A particle in a polyomino of 15 squares with one partition

A B C D · ·
E F G H I J
K L M N O ·

A to O are unit squares. A wall of zero thickness stands between E and F. Bound the lowest eigenvalue λ of the continuum −∇² in the lettered region, with ψ = 0 on its walls. How is the kinetic energy shared between the directions?

Bounds, including the ranges in percent, are rounded outwards (lower ones down, upper ones up). Gaps and those ranges come from the printed bounds.

Enlarging the region lowers λ, so the enclosing 6×3 box gives λ ≥ π²(1/36 + 1/9) ≥ 1.370. Rounding it into a disc of the same area 15 also lowers it (Faber–Krahn), so λ ≥ 2.4048²π/15 ≥ 1.211. Along a wall-to-wall chord of length ℓ, the kinetic energy is at least π²/ℓ² per unit probability. Summed over the axis-parallel chords through a point, 1/ℓ² is 1/25 + 1/9 = 34/225 in F, G, H, K, L, M and N; 1/16 + 1/9 = 25/144 in A, B, C and D; 1/25 + 1/4 = 29/100 in I and O; 1/25 + 1 = 26/25 in J; 1/9 + 1 = 10/9 in E. So λ ≥ 34π²/225 ≥ 1.491.

The inscribed 3×3 rectangle BCDFGHLMN gives λ ≤ 2π²/9 ≤ 2.194. A better trial state mixes the normalized ground states of two rectangles, each extended by zero: u₁ on BCDFGHLMN (3×3, level 2.194) and u₂ on FGHILMNO (4×2, level 3.085). Where they overlap, (∫uᵢuⱼ, ∫∇uᵢ·∇uⱼ) is (0.722, 1.24) for u₁u₂. These are rounded to the safe side, and ψ = 10u₁ + 3u₂ has ∫ψ² ≥ 152.32 and ∫|∇ψ|² ≤ 321.565, so λ ≤ 2.112.

Hersch's method gives each shared edge its own number p, and adds p∫ψ² over that edge to the energy on one side and −p∫ψ² on the other, which changes nothing in total. Each square then separates into intervals with these Robin coefficients at their ends (∞ at walls), and λ is at least the lowest square's level. The table gives each interval's two coefficients and its ground state, with rounded constants and coordinates measured within the square, and adds up the exact levels, each rounded down.

square | x ends: ground state | y ends: ground state | level ≥
A | (∞, −2.04): sinh(1.96x) | (2.52, ∞): sin(2.38(1−y)) | −3.845 + 5.683 = 1.838
B | (2.04, −0.61): sin(0.354x + 0.17) | (−0.35, ∞): sin(1.31(1−y)) | 0.125 + 1.715 = 1.840
C | (0.61, 0.28): cos(0.899x − 0.60) | (−0.63, ∞): sin(1.02(1−y)) | 0.807 + 1.031 = 1.838
D | (−0.28, ∞): sin(1.37(1−x)) | (−1.01, ∞): sinh(0.173(1−y)) | 1.874 − 0.031 = 1.843
E | (∞, ∞): sin(πx) | (−2.52, −2.52): cosh(2.83y − 1.4) | 9.869 − 8.035 = 1.834
F | (∞, −0.57): sin(1.09x) | (0.34, 0.35): cos(0.808y − 0.40) | 1.184 + 0.652 = 1.836
G | (0.57, 0.24): cos(0.859x − 0.59) | (0.58, 0.63): cos(1.05y − 0.51) | 0.737 + 1.096 = 1.833
H | (−0.24, 1.35): sin(0.753(1−x) + 0.51) | (0.47, 1.01): cos(1.13y − 0.40) | 0.567 + 1.268 = 1.835
I | (−1.35, 2.85): sinh(1.27(1−x) + 0.48) | (0.56, ∞): sin(1.86(1−y)) | −1.616 + 3.470 = 1.854
J | (−2.85, ∞): sinh(2.83(1−x)) | (∞, ∞): sin(πy) | −8.011 + 9.869 = 1.858
K | (∞, −2.04): sinh(1.96x) | (∞, 2.52): sin(2.38y) | −3.845 + 5.683 = 1.838
L | (2.04, −0.62): sin(0.324x + 0.16) | (∞, −0.34): sin(1.32y) | 0.105 + 1.738 = 1.843
M | (0.62, 0.16): cos(0.831x − 0.64) | (∞, −0.58): sin(1.08y) | 0.690 + 1.159 = 1.849
N | (−0.16, 0.78): cos(0.639x + 0.25) | (∞, −0.47): sin(1.20y) | 0.408 + 1.431 = 1.839
O | (−0.78, ∞): sin(0.795(1−x)) | (∞, −0.56): sin(1.10y) | 0.631 + 1.209 = 1.840

Hence λ ≥ 1.833, set by G. Subdividing tightens this. Each row below uses the optimal p on its grid for the lower bound, and Rayleigh–Ritz with piecewise biquadratic functions for the upper one. Graded parts grow as 1:3:5:… from both ends.

parts per side | numbers p | functions | lower | upper | gap/upper | time
1 | 20 | 40 | 1.838 | 1.929 | 4.7% | 9 ms
2 equal | 100 | 200 | 1.867 | 1.916 | 2.6% | 30 ms
4 equal | 440 | 880 | 1.887 | 1.912 | 1.3% | 60 ms
8 equal | 1840 | 3680 | 1.898 | 1.910 | 0.63% | 0.2 s
8 graded | 1840 | 3680 | 1.9027 | 1.9082 | 0.29% | 0.2 s
16 graded | 7520 | 15040 | 1.9062 | 1.9079 | 0.089% | 1.1 s

The certificate's 1.833 closes 82% of the gap between the chords' 1.491 and the upper bound 1.9079.

Let T be the ground state's kinetic energy along the x axis. Multiplying that term by t is the same as dividing lengths along the axis by √t, and the new level is at most 1.9079 + (t − 1)T.

t | lower | upper | hence
0.25 | 1.3298 | 1.3306 | T ≤ 0.771
0.64 | 1.6425 | 1.6443 | T ≤ 0.738
0.81 | 1.7688 | 1.7711 | T ≤ 0.733
1.21 | 2.0510 | 2.0543 | T ≥ 0.681
1.44 | 2.2059 | 2.2098 | T ≥ 0.677
4 | 3.7277 | 3.7371 | T ≥ 0.606

With 1.9062 ≤ λ ≤ 1.9079, T is 35% to 39% of λ along x (the best trial state has 37.1%).